A sum of squares for the cluster model in a field on a graph of five sites and six bonds

Each site has a spin ½ with Pauli matrices X, Y, Z, and a string is a product of these. Enclose the lowest eigenvalue E₀ of
  (a) H = −2X₁Z₂Z₃ − 4Z₁X₂Z₃Z₄ − 4Z₁Z₂X₃Z₄ − 4Z₂Z₃X₄Z₅ − 4Z₄X₅ − Y₁ − 3Y₂ − 3Y₃ − Y₄ − 3Y₅
  (b) H = −4X₁Z₂Z₃ − 4Z₁X₂Z₃Z₄ − 4Z₁Z₂X₃Z₄ − 4Z₂Z₃X₄Z₅ − 3Z₄X₅ − X₁ − X₂ − X₃ − 2X₄ − X₅

Bounds are rounded outwards (lower ones down, upper ones up). Unless stated otherwise, percentages come from the rounded numbers as printed.

(a) Giving each term its own lowest eigenvalue, E₀ ≥ −29. The aim is to write the energy as a constant plus squares A†A, whose means cannot be negative. H is unchanged by the site permutation (2 3). Average the ground state over the group that this generates, and write ≃ between operators that then have equal means. Then H ≃ −2X₁Z₂Z₃ − 8Z₁Z₂X₃Z₄ − 4Z₂Z₃X₄Z₅ − 4Z₄X₅ − Y₁ − 6Y₂ − Y₄ − 3Y₅. In A†A, two strings with real coefficients leave a cross term only if they commute, and a relative factor i reverses that. Take
  A₁ = 12 − 2X₁Z₂Z₃ − 8Z₁X₂Z₃Z₄ − 2Z₂Z₃X₄Z₅ − Y₁ − 6Y₂
    A₁² = 253 − 48X₁Z₂Z₃ − 192Z₁X₂Z₃Z₄ − 48Z₂Z₃X₄Z₅ − 24Y₁ − 144Y₂ + 32Y₁Y₂Z₄ + 8X₁X₄Z₅ + 32Z₁Y₂Y₄Z₅ + 4Y₁Z₂Z₃X₄Z₅ + 12Y₁Y₂ ≃ 253 − 48X₁Z₂Z₃ − 192Z₁Z₂X₃Z₄ − 48Z₂Z₃X₄Z₅ − 24Y₁ − 144Y₂ + 32Y₁Y₂Z₄ + 8X₁X₄Z₅ + 32Z₁Y₂Y₄Z₅ + 4Y₁Z₂Z₃X₄Z₅ + 12Y₁Y₂
  A₂ = Y₄ − Y₅ − iX₄X₅ − iZ₄Z₅
    A₂†A₂ = 4 − 4Y₄Y₅ − 4Z₄X₅ + 4X₄Z₅
  A₃ = 8Z₁X₂Z₃Z₄ − 10Z₂Z₃X₄Z₅ + Y₁ + 2Z₂Z₃ − 6iZ₂Z₃X₄X₅
    A₃†A₃ = 205 − 160Z₁Y₂Y₄Z₅ − 20Y₁Z₂Z₃X₄Z₅ − 40X₄Z₅ − 120Y₅ + 4Y₁Z₂Z₃
  A₄ = 6 − 2Z₂Z₃X₄Z₅ − 3Z₄X₅ − Y₄ − 2Y₅
    A₄² = 54 − 24Z₂Z₃X₄Z₅ − 36Z₄X₅ − 12Y₄ − 24Y₅ + 12Z₂Z₃Y₄Y₅ + 4Y₄Y₅
  A₅ = 2Z₄ + 2iZ₂Z₃X₄Y₅ − Y₁Y₃Z₄
    A₅†A₅ = 9 − 8Z₂Z₃Y₄Y₅ − 4Y₁Y₃ ≃ 9 − 8Z₂Z₃Y₄Y₅ − 4Y₁Y₂
Let W = 5A₁² + 10A₂†A₂ + A₃†A₃ + 10A₄² + 15A₅†A₅, and compare it with the energy term by term:
operator | coefficient in W | in 120H
X₁Z₂Z₃ | 5·(−48) = −240 | −240
Z₁Z₂X₃Z₄ | 5·(−192) = −960 | −960
Z₂Z₃X₄Z₅ | 5·(−48) + 10·(−24) = −480 | −480
Z₄X₅ | 10·(−4) + 10·(−36) = −400 | −480
Y₁ | 5·(−24) = −120 | −120
Y₂ | 5·(−144) = −720 | −720
Y₄ | 10·(−12) = −120 | −120
Y₅ | −120 + 10·(−24) = −360 | −360
Y₁Y₂Z₄ | 5·32 = 160 | 0
X₁X₄Z₅ | 5·8 = 40 | 0
Z₁Y₂Y₄Z₅ | 5·32 − 160 = 0 | 0
Y₁Z₂Z₃X₄Z₅ | 5·4 − 20 = 0 | 0
Y₁Y₂ | 5·12 + 15·(−4) = 0 | 0
Y₄Y₅ | 10·(−4) + 10·4 = 0 | 0
X₄Z₅ | 10·4 − 40 = 0 | 0
Y₁Z₂Z₃ | 4 | 0
Z₂Z₃Y₄Y₅ | 10·12 + 15·(−8) = 0 | 0
1 | 5·253 + 10·4 + 205 + 10·54 + 15·9 = 2185 | 0
So 120H ≃ W − 2185 − 80Z₄X₅ − 160Y₁Y₂Z₄ − 40X₁X₄Z₅ − 4Y₁Z₂Z₃. As ⟨W⟩ ≥ 0 and no string's mean exceeds 1 in size, E₀ ≥ (−2185 − 80 − 160 − 40 − 4)/120 = −20.575.

For an upper bound, start from the state with X₁Z₂Z₃ = Z₁Z₂X₃Z₄ = Z₁X₂Z₃Z₄ = Z₄X₅ = Z₂Z₃X₄Z₅ = 1. With c = cos θ and s = sin θ, U = exp(iθG/2) has U†PU = cP + i·sPG if P anticommutes with G. Apply U in turn for
  G = X₁Z₂X₃, c₁ = 12/13, s₁ = 5/13
  G = Z₄Z₅, c₂ = 12/13, s₂ = −5/13
Only products of the fixed strings have nonzero means in the starting state, so ⟨X₁Z₂Z₃⟩ = ⟨Z₁X₂Z₃Z₄⟩ = ⟨Z₁Z₂X₃Z₄⟩ = c₁ = 12/13, ⟨Z₂Z₃X₄Z₅⟩ = c₁c₂ = 144/169, ⟨Z₄X₅⟩ = c₂ = 12/13, ⟨Y₁⟩ = ⟨Y₄⟩ = 0, ⟨Y₂⟩ = ⟨Y₃⟩ = s₁ = 5/13, ⟨Y₅⟩ = −s₂ = 5/13. This gives ⟨H⟩ = −2·(12/13) − 4·(12/13) − 4·(12/13) − 4·(144/169) − 4·(12/13) − 3·(5/13) − 3·(5/13) − 3·(5/13) = −3345/169 ≤ −19.7928.

Hence −20.575 ≤ E₀ ≤ −19.7928, a gap of 4.0% of the trial energy's depth below the spectrum's mean (at 0). Numerically (uncertified) E₀ ≈ −19.9404, so the lower bound has 81% of the slack. Of the unrounded lower bound's slack in the ground state, in shares rounded to add up, the squares in turn hold 21%, 2%, 14%, 20%, 22%, and the leftover terms 21%.

(b) Term by term, E₀ ≥ −25. Average as before. Then H ≃ −4X₁Z₂Z₃ − 8Z₁Z₂X₃Z₄ − 4Z₂Z₃X₄Z₅ − 3Z₄X₅ − X₁ − 2X₂ − 2X₄ − X₅. Take
  A₁ = 4Z₁Z₂X₃Z₄ + iY₄X₅ − Y₂Y₃ − 2iZ₁Z₂X₃Y₄ − 3Z₁Z₂X₃X₅
    A₁†A₁ = 31 + 8Z₁Z₂X₃X₄X₅ − 8Z₁X₂Z₃Z₄ − 16X₄ − 24Z₄X₅ − 4Z₁Z₂X₃X₅ + 6Z₁X₂Z₃X₅ ≃ 31 + 8Z₁Z₂X₃X₄X₅ − 8Z₁Z₂X₃Z₄ − 16X₄ − 24Z₄X₅ + 2Z₁Z₂X₃X₅
  A₂ = 7 − 6Z₂Z₃X₄Z₅ + iX₁Y₂Z₃ − iX₁Z₂Y₃ + iZ₁X₂Y₃Z₄ + 2iZ₂Z₃X₄Y₅ − Y₁Y₂Z₄
    A₂†A₂ = 93 − 84Z₂Z₃X₄Z₅ − 16Y₁Y₂Z₄ − 12X₁X₂X₄Z₅ + 12X₁X₃X₄Z₅ − 12Z₁Y₂X₃Y₄Z₅ − 24X₅ − 12Y₁X₂Z₃Y₄Z₅ − 2X₂X₃ − 2Z₁Z₃Z₄ ≃ 93 − 84Z₂Z₃X₄Z₅ − 16Y₁Y₂Z₄ − 12Z₁Y₂X₃Y₄Z₅ − 24X₅ − 12Y₁Z₂X₃Y₄Z₅ − 2X₂X₃ − 2Z₁Z₂Z₄
  A₃ = 2 − 6Z₁X₂Z₃Z₄ + iY₄X₅ + 4Y₂Y₃ + iY₁X₂Z₃Z₄
    A₃†A₃ = 58 − 24Z₁X₂Z₃Z₄ + 16Y₂Y₃ − 12Z₁X₂Z₃X₄X₅ − 48Z₁Z₂X₃Z₄ − 12X₁ ≃ 58 − 72Z₁Z₂X₃Z₄ + 16Y₂Y₃ − 12Z₁Z₂X₃X₄X₅ − 12X₁
  A₄ = 2 − 12Z₁X₂Z₃Z₄ + 3iZ₁X₂Y₃Z₄ − iZ₂Y₃X₄Z₅ + 8Y₁Y₂Z₄ + Z₁Z₃Z₄ + X₁X₄Z₅
    A₄†A₄ = 224 − 48Z₁X₂Z₃Z₄ + 32Y₁Y₂Z₄ + 4Z₁Z₃Z₄ + 4X₁X₄Z₅ − 72X₃ + 24Z₁Y₂X₃Y₄Z₅ − 192X₁Z₂Z₃ − 24X₂ + 24Y₁X₂Z₃Y₄Z₅ + 10Z₁Y₂Y₄Z₅ + 6X₂X₃ − 2Y₁Z₃Y₄Z₅ ≃ 224 − 48Z₁Z₂X₃Z₄ + 32Y₁Y₂Z₄ + 4Z₁Z₂Z₄ + 4X₁X₄Z₅ − 96X₂ + 24Z₁Y₂X₃Y₄Z₅ − 192X₁Z₂Z₃ + 24Y₁Z₂X₃Y₄Z₅ + 10Z₁Y₂Y₄Z₅ + 6X₂X₃ − 2Y₁Z₂Y₄Z₅
Let W = 6A₁†A₁ + 2A₂†A₂ + 4A₃†A₃ + A₄†A₄:
operator | in W | in 48H
X₁Z₂Z₃ | −192 | −192
Z₁Z₂X₃Z₄ | 6·(−8) + 4·(−72) − 48 = −384 | −384
Z₂Z₃X₄Z₅ | 2·(−84) = −168 | −192
Z₄X₅ | 6·(−24) = −144 | −144
X₁ | 4·(−12) = −48 | −48
X₂ | −96 | −96
X₄ | 6·(−16) = −96 | −96
X₅ | 2·(−24) = −48 | −48
Z₁Z₂X₃X₄X₅ | 6·8 + 4·(−12) = 0 | 0
Z₁Z₂X₃X₅ | 6·2 = 12 | 0
Y₁Y₂Z₄ | 2·(−16) + 32 = 0 | 0
Z₁Y₂X₃Y₄Z₅ | 2·(−12) + 24 = 0 | 0
Y₁Z₂X₃Y₄Z₅ | 2·(−12) + 24 = 0 | 0
X₂X₃ | 2·(−2) + 6 = 2 | 0
Z₁Z₂Z₄ | 2·(−2) + 4 = 0 | 0
Y₂Y₃ | 4·16 = 64 | 0
X₁X₄Z₅ | 4 | 0
Z₁Y₂Y₄Z₅ | 10 | 0
Y₁Z₂Y₄Z₅ | −2 | 0
1 | 6·31 + 2·93 + 4·58 + 224 = 828 | 0
So 48H ≃ W − 828 − 24Z₂Z₃X₄Z₅ − 12Z₁Z₂X₃X₅ − 2X₂X₃ − 64Y₂Y₃ − 4X₁X₄Z₅ − 10Z₁Y₂Y₄Z₅ + 2Y₁Z₂Y₄Z₅. Thus E₀ ≥ (−828 − 24 − 12 − 2 − 64 − 4 − 10 − 2)/48 = −473/24 ≥ −19.7084.

For an upper bound, start from the state with X₁Z₂Z₃ = Z₁Z₂X₃Z₄ = Z₁X₂Z₃Z₄ = Z₄X₅ = Z₂Z₃X₄Z₅ = 1. Apply U for
  G = Y₄X₅, c₁ = 40/41, s₁ = −9/41
Then ⟨X₁Z₂Z₃⟩ = ⟨Z₂Z₃X₄Z₅⟩ = 1, ⟨Z₁X₂Z₃Z₄⟩ = ⟨Z₁Z₂X₃Z₄⟩ = ⟨Z₄X₅⟩ = c₁ = 40/41, ⟨X₁⟩ = ⟨X₂⟩ = ⟨X₃⟩ = ⟨X₅⟩ = 0, ⟨X₄⟩ = −s₁ = 9/41. This gives ⟨H⟩ = −4 − 4·(40/41) − 4·(40/41) − 4 − 3·(40/41) − 2·(9/41) = −786/41 ≤ −19.1707.

Hence −19.7084 ≤ E₀ ≤ −19.1707, a gap of 2.8% of the trial energy's depth below the spectrum's mean (at 0). Numerically E₀ ≈ −19.4428, so the upper bound has 51% of the slack. The squares hold 4%, 17%, 8%, 23%, and the leftover terms 48%.